Binary alloy on the hexagonal diamond lattice, with V₁, V₁′, V₂ and W

The infinite hexagonal diamond lattice has sites (1,0,−1), (0,0,0), (0,0,3), (1,0,4), repeated with periods (1,1,0), (−1,2,0) and (0,0,8), with metric R² = 8x² + 8xy + 8y² + z². Each site has an occupation n = 0 or 1, and H = Σ V nᵢnⱼ + Σ W nᵢnⱼnₖ, counting each pair once, with couplings labelled by symmetry class. A solute atom has n = 1, and a host atom n = 0. W acts on every image of the triangle (1,0,−1), (0,0,0), (0,0,3) (3 per site).

class | R² | example | pairs per site
1 | 9 | (1,0,−1) to (0,0,0), Δz = ±1 | 3/2
1′ | 9 | (0,0,0) to (0,0,3), Δz = ±3 | 1/2
2 | 24 | (0,0,0) to (1,1,0), Δz = 0 | 3

Bound the least energy per site E₀ at each concentration θ from 0 to 1, for (V₁, V₁′, V₂, W) = (3, −3, 2, −1), (10, 3, 7, −2) and (10, 10, 1, −1).

With spatial averages θ = ⟨n⟩, P = ⟨nᵢnⱼ⟩ and T = ⟨nᵢnⱼnₖ⟩, the energy per site is E = (3/2)V₁P₁ + (1/2)V₁′P₁′ + 3V₂P₂ + 3WT. An inequality that holds in every state of a small cluster can be averaged over all the cluster's symmetry images. That makes it a linear constraint on these moments in any configuration, periodic or not. Below, a, b, c, … are the values on a cluster's sites, in order, and brackets give the classes of their pairs. Coexisting domains of two structures attain the chord between their points (θ, E). Kanamori's method proves a chord to be E₀ by writing E minus the chord as a sum of nonnegative terms.

For (3, −3, 2, −1), E = (9/2)P₁ − (3/2)P₁′ + 6P₂ − 3T. A search of periodic cells suggests these structures, with moments (θ, P₁, P₁′, P₂, T):
I: the pure host; (0, 0, 0, 0, 0); E = 0
II: solute atoms only at (0,2,−1), (0,0,0), (0,0,3), (0,2,4), with periods (0,0,8), (2,2,0), (−2,4,0) (16-site cell, space group P6₃/mmc); (1/4, 0, 1/4, 0, 0); E = −3/8
III: solute atoms only where y ≡ 0 mod 3 (12-site cell, space group Cmcm); (1/3, 1/9, 1/3, 0, 1/9); E = −1/3
IV: solute atoms only where x + y ≡ 0 mod 2 (8-site cell, space group Pmma); (1/2, 1/6, 1/2, 1/6, 1/6); E = 1/2
V: host atoms only where y ≡ 0 mod 3 (12-site cell, space group Cmcm); (2/3, 4/9, 2/3, 1/3, 4/9); E = 5/3
VI: host atoms only at (0,2,−1), (0,0,0), (0,0,3), (0,2,4), with periods (0,0,8), (2,2,0), (−2,4,0) (16-site cell, space group P6₃/mmc); (3/4, 1/2, 3/4, 1/2, 1/2); E = 21/8
VII: the pure solute; (1, 1, 1, 1, 1); E = 6

On the pair a (0,0,0), b (0,0,3) [in class 1′], L₁ = ⟨b(1−a)⟩ = θ − P₁′ ≥ 0.
On the triangle a (1,0,−1), b (0,0,0), c (0,0,3) [ab in class 1; abc in T], L₂ = ⟨ab(1−c)⟩ = P₁ − T ≥ 0.
Chord I–II is exact, as E + (3/2)θ = (3/2)L₁ + 3L₂ + (3/2)P₁ + 6P₂ ≥ 0.
On the tetrahedron a (1,0,−1), b (2,−1,0), c (0,0,0), d (1,1,0) [ab, ac, ad in class 1; bc, bd, cd in 2], the integer N = a+b+c+d has ⟨N⟩ = 4θ and ⟨N²⟩ = 4θ + 6P₁ + 6P₂, so (N−1)(N−2) ≥ 0 gives L₃ = 1 − 4θ + 3P₁ + 3P₂ ≥ 0.
Chord II–III is exact, as E − ((1/2)θ − 1/2) = (3/2)L₁ + 3L₂ + (1/2)L₃ + (9/2)P₂ ≥ 0.
On (2,−1,0), (0,0,0), (1,1,0) [all pairs in class 2], (a+b+c−1)(a+b+c−2) ≥ 0 gives L₄ = 1 − 3θ + 3P₂ ≥ 0.
Chord III–IV is exact, as E − (5θ − 2) = (3/2)L₁ + 3L₂ + (1/2)L₃ + (3/2)L₄ ≥ 0.
On the sites of L₃, N = a+b+c+d has ⟨N⟩ = 4θ and ⟨N²⟩ = 4θ + 6P₁ + 6P₂, so (N−2)(N−3) ≥ 0 gives L₅ = 3 − 8θ + 3P₁ + 3P₂ ≥ 0.
Chord IV–V is exact, as E − (7θ − 3) = (3/2)L₁ + 3L₂ + (3/2)L₄ + (1/2)L₅ ≥ 0.
On (0,0,0), (1,1,0) [in class 2], L₆ = ⟨(1−a)(1−b)⟩ = 1 − 2θ + P₂ ≥ 0.
Chord V–VI is exact, as E − ((23/2)θ − 6) = (3/2)L₁ + 3L₂ + (1/2)L₅ + (9/2)L₆ ≥ 0.
On (1,0,−1), (0,0,0) [in class 1], L₇ = ⟨(1−a)(1−b)⟩ = 1 − 2θ + P₁ ≥ 0.
Chord VI–VII is exact, as E − ((27/2)θ − 15/2) = (3/2)L₁ + 3L₂ + 6L₆ + (3/2)L₇ ≥ 0.

The formation energies E − 6θ are −15/8 (II), −7/3 (III), −5/2 (IV), −7/3 (V) and −15/8 (VI). A linear program at fixed θ also bounds E₀, starting from the range that the one-site moment leaves each term alone (Fréchet's inequalities). The table gives its bound at the θ of II, III, IV, V and VI as larger clusters are admitted, and the worst gap there, relative to the 13/9 by which V beats a random arrangement with the same θ, which has E = 28/9.

θ | 1/4 | 1/3 | 1/2 | 2/3 | 3/4 | gap
each term alone (Fréchet) | −9/8 | −3/2 | −9/4 | 1/2 | 15/8 | 190%
plus L on ≤ 3 sites | −3/8 | −1/2 | 1/4 | 3/2 | 21/8 | 17%
plus L on ≤ 4 sites | −3/8 | −1/3 | 1/2 | 5/3 | 21/8 | 0

For (10, 3, 7, −2), E = 15P₁ + (3/2)P₁′ + 21P₂ − 6T. The candidates are:
I: θ = 0, E = 0
VIII: solute atoms only at (0,2,−1), (0,0,0), (0,3,3), (2,1,4), with periods (0,0,8), (2,2,0), (−2,4,0) (16-site cell, space group Cmce); (1/4, 0, 0, 0, 0); E = 0
III: θ = 1/3, E = 3/2
IV: θ = 1/2, E = 23/4
V: θ = 2/3, E = 12
VI: θ = 3/4, E = 129/8
VII: θ = 1, E = 63/2

Chord I–VIII is exact, as E = 6L₂ + 9P₁ + (3/2)P₁′ + 21P₂ ≥ 0.
On the centred tetrahedron a (1,0,−4), b (1,0,−1), c (2,−1,0), d (0,0,0), e (1,1,0), add these lines, whose means follow the arrows:
  −(b + c + d + e) → −4θ
  bc + bd + be → 3P₁
  ab → P₁′
  cd + ce + de → 3P₂
  −(abc + abd + abe) → −3T
Over 2⁵ states the least sum is −1, so L₈ = 1 − 4θ + 3P₁ + P₁′ + 3P₂ − 3T ≥ 0.
Chord VIII–III is exact, as E − (18θ − 9/2) = (3/2)L₂ + 3L₃ + (3/2)L₈ + (15/2)P₂ ≥ 0.
Chord III–IV is exact, as E − ((51/2)θ − 7) = (3/2)L₂ + 3L₃ + (5/2)L₄ + (3/2)L₈ ≥ 0.
Chord IV–V is exact, as E − ((75/2)θ − 13) = (3/2)L₂ + (5/2)L₄ + 3L₅ + (3/2)L₈ ≥ 0.
On the tetrahedron a (0,−1,−1), b (1,0,−1), c (0,0,0), d (0,0,3) [ac, bc in 1; cd in 1′; ab in 2; acd, bcd in T], L₉ = ⟨abc(1−d) + d(1−a)(1−b) + (1−a)(1−b)(1−c)(1−d)⟩ = 1 − 3θ + 2P₁ + P₁′ + P₂ − 2T ≥ 0.
Chord V–VI is exact, as E − ((99/2)θ − 21) = (3/2)L₁ + 3L₅ + 9L₆ + 3L₉ ≥ 0.
Chord VI–VII is exact, as E − ((123/2)θ − 30) = (3/2)L₁ + 18L₆ + 9L₇ + 3L₉ ≥ 0.
The formation energies E − (63/2)θ are −63/8 (VIII), −9 (III), −10 (IV), −9 (V) and −15/2 (VI). At θ = 2/3 the linear program's bound, with Fréchet's inequalities always kept, drops from 12 to 11 without L₅. No other single L matters there.

For (10, 10, 1, −1), E = 15P₁ + 5P₁′ + 3P₂ − 3T. The candidates are:
I: θ = 0, E = 0
VIII: θ = 1/4, E = 0
IX: solute atoms only at (0,2,−1), (0,5,−1), (1,6,−1), (0,0,0), (3,0,0), (4,1,0), (0,3,3), (1,4,3), (1,7,3), (1,0,4), (2,1,4), (5,1,4), with periods (1,1,8), (−1,−1,8), (6,−6,0) (32-site cell, space group Cmc2₁); (3/8, 0, 0, 1/6, 0); E = 1/2
X: solute atoms only where z ≡ 1 mod 2 (4-site cell, space group P6₃mc); (1/2, 0, 0, 1/2, 0); E = 3/2
XI: host atoms only where x + y + 3z ≡ 0, 1 mod 6 (24-site cell, space group Pbcn); (2/3, 1/3, 1/3, 4/9, 2/9); E = 22/3
VII: θ = 1, E = 20

Chord I–VIII is exact, as E = 3L₂ + 12P₁ + 5P₁′ + 3P₂ ≥ 0.
Chord VIII–IX is exact, as E − (4θ − 1) = 3L₂ + L₃ + 9P₁ + 5P₁′ ≥ 0.
On a (1,0,−1), b (2,−1,0), c (0,0,0), d (1,1,0), e (2,−1,3), f (0,0,3), g (1,1,3), k (1,0,4), add:
  −2(a + b + c + d + e + f + g + k) → −16θ
  2(ab + ac + ad + ek + fk + gk) → 12P₁
  be + cf + dg → 3P₁′
  bc + bd + cd + ef + eg + fg → 6P₂
  −(abe + acf + adg + bek + cfk + dgk) → −6T
Over 2⁸ states the least sum is −5, so L₁₀ = 5 − 16θ + 12P₁ + 3P₁′ + 6P₂ − 6T ≥ 0.
Chord IX–X is exact, as E − (8θ − 5/2) = (1/2)L₁₀ + 9P₁ + (7/2)P₁′ ≥ 0.
On the sites of L₁, L₁₁ = ⟨(1−a)(1−b)⟩ = 1 − 2θ + P₁′ ≥ 0.
On the sites of L₈, add:
  −2(c + d + e) − 3b → −9θ
  2(bc + bd + be) → 6P₁
  ab → P₁′
  cd + ce + de → 3P₂
  −(abc + abd + abe) → −3T
Over 2⁵ states the least sum is −3, so L₁₂ = 3 − 9θ + 6P₁ + P₁′ + 3P₂ − 3T ≥ 0.
Chord X–XI is exact, as E − (35θ − 16) = 9L₇ + 4L₁₁ + L₁₂ ≥ 0.
On the sites of L₈, add:
  −2(b + c + d + e) → −8θ
  bc + bd + be → 3P₁
  2ab → 2P₁′
  cd + ce + de → 3P₂
  −(abc + abd + abe) → −3T
Over 2⁵ states the least sum is −3, so L₁₃ = 3 − 8θ + 3P₁ + 2P₁′ + 3P₂ − 3T ≥ 0.
Chord XI–VII is exact, as E − (38θ − 18) = 12L₇ + 3L₁₁ + L₁₃ ≥ 0.
The formation energies E − 20θ are −5 (VIII), −7 (IX), −17/2 (X) and −6 (XI).

The searches whose results were kept took 0.5 s, with candidate clusters and inequalities already listed.